Intermediate Hamiltonians for the attractive Hellmann potential

In the continuum in three dimensions, H = −½∇² + V(r) in atomic units, with V(r) = −(1 + 0.5e^(−r))/r. Bound the lowest level E with ℓ = 2, by splitting off a solvable Coulomb Hamiltonian H₀ and projecting the rest on N functions. Errors, in brackets, are relative to the binding energy.

Bounds are rounded outwards (lower ones down, upper ones up), and the Sturmians' κ and Z in the safe direction. Errors come from the printed numbers.

Write H = H₀ + W with W > 0. By Cauchy–Schwarz, W ≥ Σ|i⟩(B⁻¹)ᵢⱼ⟨j| for any N functions, where Bᵢⱼ = ⟨i|1/W|j⟩. Bazley takes H₀'s lowest eigenstates, so the levels are bounded below by those of an N×N matrix, but capped at the first level of H₀ that is left out. Ritz's upper bound uses ⟨i|W|j⟩ in place of B⁻¹. Integrals and eigenvalues are enclosed in interval arithmetic, and errors are measured from the middle of a validated node count's interval. The tables give that matrix's lowest eigenvalue, the cap, and the resulting bounds.

For ℓ = 2, −0.055793395 < E < −0.055793394, and the next level is between −0.031375 and −0.031374. The base potential −1.5/r leaves W = 0.5(1 − e^(−r))/r. H₀'s levels begin −1/8, −9/128 and −0.045, and its first two reduced radial functions are r³e^(−r/2) and (1 − r/8)r³e^(−3r/8). In the first, ⟨1/W⟩ ≈ 14.05708, whose inverse 0.0711385 replaces ⟨W⟩ = 21/256 ≈ 0.0820313. For N = 2, with normalized functions, B ≈ [[14.0571, −4.47628], [−4.47628, 28.0227]] and B⁻¹ ≈ [[0.0749509, 0.0119725], [0.0119725, 0.0375978]].
N | matrix's lowest | cap | lower | Ritz | lower, next level
1 | −0.05386 | −9/128 | −0.0704 (26%) | −0.0429 (23%) | −0.0704 (124%)
2 | −0.056162 | −0.045 | −0.05617 (0.68%) | −0.05533 (0.83%) | −0.0450 (43%)
3 | −0.056141 | −1/32 | −0.05615 (0.64%) | −0.05546 (0.60%) | −0.03159 (0.69%)
4 | −0.056121 | −9/392 | −0.05613 (0.60%) | −0.05552 (0.49%) | −0.03159 (0.69%)
6 | −0.056099 | −1/72 | −0.05610 (0.55%) | −0.05557 (0.40%) | −0.03159 (0.69%)
The cap sets the lower bound on E at N = 1.

The deeper base −3/r, tuned for N = 6, has the levels −0.5, −9/32 and −0.18. In its lowest state, ⟨1/W⟩ ≈ 1.767517, whose inverse 0.565765 replaces ⟨W⟩ = 1426/2187 ≈ 0.652035. For N = 2, with normalized functions, B ≈ [[1.767517, −0.5563828], [−0.5563828, 3.505467]] and B⁻¹ ≈ [[0.595519, 0.0945199], [0.0945199, 0.300271]].
N | matrix's lowest | cap | lower | Ritz | lower, next level
1 | 0.0658 | −9/32 | −0.282 (405%) | 0.153 (374%) | −0.282 (799%)
2 | −0.04470 | −0.18 | −0.180 (223%) | −0.0390 (30%) | −0.180 (474%)
3 | −0.055299 | −1/8 | −0.1250 (124%) | −0.05488 (1.6%) | −0.1250 (298%)
4 | −0.05579681 | −9/98 | −0.0919 (65%) | −0.055780 (0.024%) | −0.0919 (193%)
6 | −0.05579940 | −1/18 | −0.0557994 (0.011%) | −0.0557860 (0.013%) | −0.0556 (77%)
The cap sets the lower bound on E at N = 1, 2, 3 and 4.

Bound Coulomb states are not complete, but the Sturmians Sₙ, which are r³ e^(−κr) times Laguerre polynomials orthonormal in the weight 1/r, are. With a base −Z/r, they make H₀ + ½κ² diagonal, with entries κ(n + 3) − Z for n = 0, 1, …. Projecting W on Sₙ/r then proves E ≥ −½κ² if that diagonal plus B⁻¹ is positive, and no omitted entry is negative. Any Z ≥ 1.5 keeps W positive, and Z is taken about as large as the omitted entries allow. The Ritz column uses its own κ, at which −½κ² is its result. For N = 1, κ = 0.375 and Z = 1.5 give the entries −0.375 and 0, and B⁻¹ ≈ 0.496674 lifts the first to 0.12. For N = 2, κ = 0.33406 and Z = 1.67 give the entries −0.66782, −0.33376 and 0.0003. Then B ≈ [[1.49736835, 0.00718487851], [0.00718487851, 1.50400896]], and the sum [[0.000033653, −0.0031904], [−0.0031904, 0.33114]] has determinant 9.7×10⁻⁷.
N | κ | Z | lower | Sturmian Ritz | time
1 | 0.375 | 1.5 | −0.0704 (26%) | −0.0557850 (0.015%) | 70 ms
2 | 0.33406 | 1.67 | −0.0557981 (0.0084%) | −0.0557880 (0.0097%) | 0.2 s
3 | 0.3340508 | 2 | −0.0557950 (0.0029%) | −0.0557901 (0.0059%) | 0.3 s
4 | 0.3340481 | 2.33 | −0.05579407 (0.0012%) | −0.0557914 (0.0036%) | 0.4 s
6 | 0.33404644 | 3 | −0.05579352 (0.00022%) | −0.05579276 (0.0011%) | 0.7 s
From below, two Sturmians beat the best result with six bound states.